Closed-walk bounds for the Kitaev model on a 3/10-depleted square lattice, K = (2, 1, 3, 3)

Spins 1/2, with their three Pauli matrices Γ, sit on an infinite square lattice with 3/10 of its sites removed. Its 2D cell has seven sites (A1, A2, B1, B2, C, D1, D2), and B1(1,0) is B1 shifted by (1,0) cells. Each cell's nine bonds form four symmetry classes:
class 1, K₁ = 2: A1–B1, A1–B1(1,0), A2–B2, A2–B2(1,0) (making chains)
class 2, K₂ = 1: A1–C, A2–C(0,1) (making three-site paths)
class 3, K₃ = 3: B1–D1, B2–D2 (making dimers)
class 4, K₄ = 3: D1–D2 (making dimers)
A site uses a different Γ for each of its bonds in H = Σ K ΓᵢΓⱼ. Bound the ground-state energy per site, e, without assuming a flux sector.

Bounds are rounded outwards (lower ones down, upper ones up). Gaps come from the printed bounds.

Kitaev's mapping turns H into free Majorana fermions with conserved bond signs uᵢⱼ = −uⱼᵢ = ±1. For the best signs, e = −⟨|ε|⟩/2, averaged over the eigenvalues ε of Mᵢⱼ = iKuᵢⱼ. Row sums show |ε| ≤ 7. The moments μₙ = ⟨εⁿ⟩ count closed walks, and odd loops cancel against their reverses. Let w₁, w₂, w₃ be the mean product of iu around these loops, from −1 (π flux) to 1:
w₁: A1–C–A2(0,−1)–B2(1,−1)–A2(1,−1)–C(1,0)–A1(1,0)–B1(1,0), one octagon a cell
w₂: A1–B1–D1–D2–B2–A2–B2(1,0)–D2(1,0)–D1(1,0)–B1(1,0), one decagon a cell
w₃: A1–C–A2(0,−1)–B2(1,−1)–A2(1,−1)–B2(2,−1)–A2(2,−1)–C(2,0)–A1(2,0)–B1(2,0)–A1(1,0)–B1(1,0), one dodecagon a cell
With ΣK² = 9 at A1, 17 at B1, 2 at C and 18 at D1,
  μ₂ = 90/7
  μ₄ = 2166/7
  μ₆ = 59508/7
  μ₈ = 1726398/7 + (256/7)w₁
  μ₁₀ = 51589350/7 + (17280/7)w₁ + (233280/7)w₂
  μ₁₂ = 1570352388/7 + (863616/7)w₁ + (24634368/7)w₂ + (6144/7)w₃

Cauchy–Schwarz gives e ≥ −√μ₂/2 ≥ −1.7929. An even polynomial that touches t = |ε| from above at 2 and 5 uses more:
  5900 + 2211t² − 68t⁴ + t⁶ − 6860t = (t − 2)²(t − 5)²(59 + 14t + t²) ≥ 0.
Averaging gives 6860⟨|ε|⟩ ≤ 152510/7 for any flux. So e ≥ −15251/9604 > −1.5880.

For a trial sector, take u = 1 along each bond as listed, but −1 on A2–C(0,1), repeated by (2,0) and (0,1). Then w₁ = −1, w₂ = 1 and w₃ = 1, and this sector has μ₄ = 2166/7 and μ₆ = 59508/7. Hölder's inequality gives e ≤ −√(μ₂³/μ₄)/2 ≤ −1.3104, and polynomials under |ε| of degree 8, 12, 16, 20 and 60 give −1.4272, −1.4814, −1.4994, −1.5080 and −1.5270. An uncertified band sum is −1.5287.

Any even polynomial above |ε| on [0, 7] bounds e from below once every loop is given its worst flux. A linear program picks one of each degree, and Sturm's theorem checks it. The last two columns describe the uncertified optimum, and like the gap they use the loop relations.
degree | loop types | e ≥ | with loop relations | relative gap to −1.5270 | touches at t | w₁, w₂, w₃
2 | 0 | −1.7929 | −1.7929 | 17% | 3.6 | –
4 | 0 | −1.6890 | −1.6890 | 11% | 3.0, 7.0 | –
6 | 0 | −1.5827 | −1.5827 | 3.6% | 1.8, 5.3 | –
8 | 1 | −1.5697 | −1.5697 | 2.8% | 1.7, 5.1, 7.0 | −1
10 | 2 | −1.5526 | −1.5526 | 1.7% | 1.4, 4.3, 5.6 | −1, 1
12 | 3 | −1.5495 | −1.5495 | 1.5% | 1.3, 4.0, 5.5, 7.0 | −1, 1, 1
14 | 4 | −1.5420 | −1.5420 | 0.98% | 1.1, 3.0, 4.8, 5.8 | −1, 1, 1
16 | 6 | −1.5404 | −1.5403 | 0.87% | 1.1, 2.8, 4.8, 5.7, 7.0 | −1, 1, 1
18 | 9 | −1.5366 | −1.5364 | 0.62% | 0.9, 2.4, 4.2, 5.1, 5.8 | −1, 1, 1
20 | 15 | −1.5358 | −1.5355 | 0.56% | 0.9, 2.3, 4.1, 5.1, 5.8, 7.0 | −1, 1, 1
Two loops of type 1 merge into one of type 3, whose sign is their product. That relation requires −2w₁ − w₃ ≤ 1. Without the relations, the optimum at degree 18 has w₁ = −1 and w₃ = −1, which makes the left side 3.

The best lower bound is the table's entry for degree 20 with loop relations, from a separate polynomial that isn't printed. So −1.5355 ≤ e ≤ −1.5270. At degree 20 with the loop relations, w₂ ≤ −0.26 would force e ≥ −1.5268, so over 37% of those decagons have zero flux. The 0.0085 between the bounds is too wide for this energy argument to fix the sign of w₁, w₂ or w₃.